An acceptor in a spherical valence band under uniaxial strain

The Luttinger parameters are γ₁ = 1 and γ₂ = γ₃ = 0.25. With spin-3/2 matrices J, in effective atomic units, H = 0.8125p² − 0.25(p·J)² − J_z² − 1/r. Enclose E, the lowest level with F_z = L_z + J_z = 5/2 and odd parity, in the 3D continuum.

Bounds are rounded outwards (lower ones down, upper ones up). Gaps and percentages come from the printed numbers.

The bands' inverse masses are 0.5 and 1.5. At p = 0 the states J_z = 3/2, 1/2, −1/2, −3/2 have energies −2.25, −0.25, −0.25 and −2.25, so the lowest edge is E₀ = −2.25. The kinetic energy is ½p·Gp for a 12×12 matrix G, whose symmetric choice has eigenvalues 0 (×4), 1.25 (×6) and 2.25 (×2). The momenta commute, so ½iε_abc J_c can be added to G_ab for free, which makes them 0.5 (×10) and 3.5 (×2).

The kinetic energy is at least 0.25p², and the sector's lowest Coulomb level has n = 2, so E ≥ −1/(2·0.5·2²) − 2.25 ≥ −2.5000. From above, the trial function r e^(−λr) with nℓ, m, spin = 2p, 1, 3/2 has ⟨H⟩ = 0.55λ² − 0.5λ − 2.25, and λ = 0.45 gives E ≤ −2.3636.

To prove E ≥ ε, show that H − ε has no negative eigenvalue. For a share t of the kinetic energy, write H − ε = [t(p² + λ²)/2 − 1/r] + W. The bracket is diagonal in the Sturmians, which are Coulomb functions with the common exponent λ and ⟨1/r⟩ = 1. Its entries are tλn − 1, with n = radial nodes + ℓ + 1, so only the first few are negative. W is a sum of squares ‖Xψ‖². Projecting each Xψ on a few Sturmians can only lower it, and leaves a finite matrix (Bazley–Fox).

Take t = 0.49, λ = 0.82 and ε = −2.4148, so that W = ½p·(G − 0.49)p + diag(0.000062, 2.000062, 2.000062, 0.000062). Drop the last term, which is positive. Let c₁ to c₆ be ψ's coefficients on (nℓ, m, spin) = (2p, 1, 3/2), (3p, 1, 3/2), (4p, 1, 3/2), (4f, 3, −1/2), (4f, 2, 1/2), (4f, 1, 3/2). The bracket is nonnegative on all others, and on these it gives
  −0.1964c₁² + 0.2054c₂² + 0.6072c₃² + 0.6072c₄² + 0.6072c₅² + 0.6072c₆².
Projected on n ≤ 3, the term in p·(G − t)p adds
  0.4173(c₁ + 0.003275c₂ − 0.3142c₃ + 0.8509c₄ − 0.6948c₅ + 0.3805c₆)²
  + 0.004096(c₂ + (√10/5)c₃ − (10√3/61)c₄ + (10√2/61)c₅ − (2√15/61)c₆)²
  + 0.002050(c₃)²
  + 0.01119(c₄ − 0.3678c₅ + (10√5/111)c₆)²
  + 0.007997(c₅ − 0.1265c₆)²
  + 0.006576(c₆)².
The sum has the diagonal 0.221, 0.210, 0.652, 0.921, 0.818, 0.675. Eliminating c₆ down to c₁ gives the pivots 0.675, 0.800, 0.828, 0.632, 0.209, 0.015. With no negative pivots, E ≥ −2.4148.

Now every square is projected on n ≤ N + 1 and ℓ ≤ max ℓ + 1. The upper bound is Rayleigh–Ritz's on n ≤ N, with its own λ, and both are checked in interval arithmetic.
N | max ℓ | functions | λ | t | lower | upper | gap/binding | seconds, given λ
2 | 1 | 1 | 0.8 | 0.49 | −2.413 | −2.3636 | 0.41 | 0.2
3 | 2 | 2 | 0.75 | 0.46 | −2.382 | −2.3636 | 0.15 | 0.2
4 | 3 | 6 | 0.8 | 0.38 | −2.3730 | −2.3691 | 0.032 | 0.1
6 | 5 | 18 | 0.8 | 0.37 | −2.37062 | −2.37020 | 0.0035 | 0.1
8 | 6 | 34 | 1 | 0.24 | −2.370391 | −2.370317 | 6.1e-4 | 0.1
11 | 7 | 74 | 1 | 0.24 | −2.3703599 | −2.3703508 | 7.6e-5 | 0.1
15 | 8 | 122 | 1.2 | 0.16 | −2.37035396 | −2.37035262 | 1.1e-5 | 0.2
21 | 9 | 242 | 1.5 | 0.1 | −2.37035311 | −2.37035300 | 9.1e-7 | 0.3
The binding energy obeys 0.12035300 ≤ E₀ − E ≤ 0.12035311, and relative gaps use its lower end. The earlier lower bounds fall short of the best upper one by 108% (heaviest mass) and 37% (the worked projection).

Keeping only the lowest angular momenta, at N = 15 and the same λ, with t searched afresh:
max ℓ | its weight in ψ at N = 21 (uncertified) | lower | upper
1 | 0.9660 | −2.425 | −2.3636
3 | 0.0330 | −2.3715 | −2.37008
5 | 9.2e-4 | −2.370375 | −2.3703443

The best Ritz function's moments (uncertified), with the first trial's in brackets, are ⟨1/r⟩ ≈ 0.246 (0.225), ⟨r⟩ ≈ 5.14 (5.56), ⟨p²⟩ ≈ 0.256 (0.203), ⟨J_z⟩ ≈ 1.50 (1.50) and ⟨J_z²⟩ ≈ 2.25 (2.25).

Other levels, bounded the same way:
sector | level | lower | upper | level − E ≥ | ≤
F_z = 3/2, even | 1 | −2.83113 | −2.83107 | −0.46078 | −0.46071
F_z = 1/2, even | 1 | −2.31442 | −2.31441 | 0.05593 | 0.05595
F_z = 3/2, odd | 1 | −2.42366 | −2.42365 | −0.05331 | −0.05329

The sector's lowest level of H + gJ_z² is concave in g, and its slope is the mean ⟨J_z²⟩. So the chords between lower bounds at ±g and E ≤ −2.37035300 enclose that mean.
g | lower at g | lower at −g | mean ≥ | ≤
0.3 | −1.69649774 | −3.04471053 | 2.2461 | 2.2479
0.03 | −2.30293779 | −2.43777307 | 2.24717 | 2.24734
0.003 | −2.36361137 | −2.37709491 | 2.247210 | 2.247304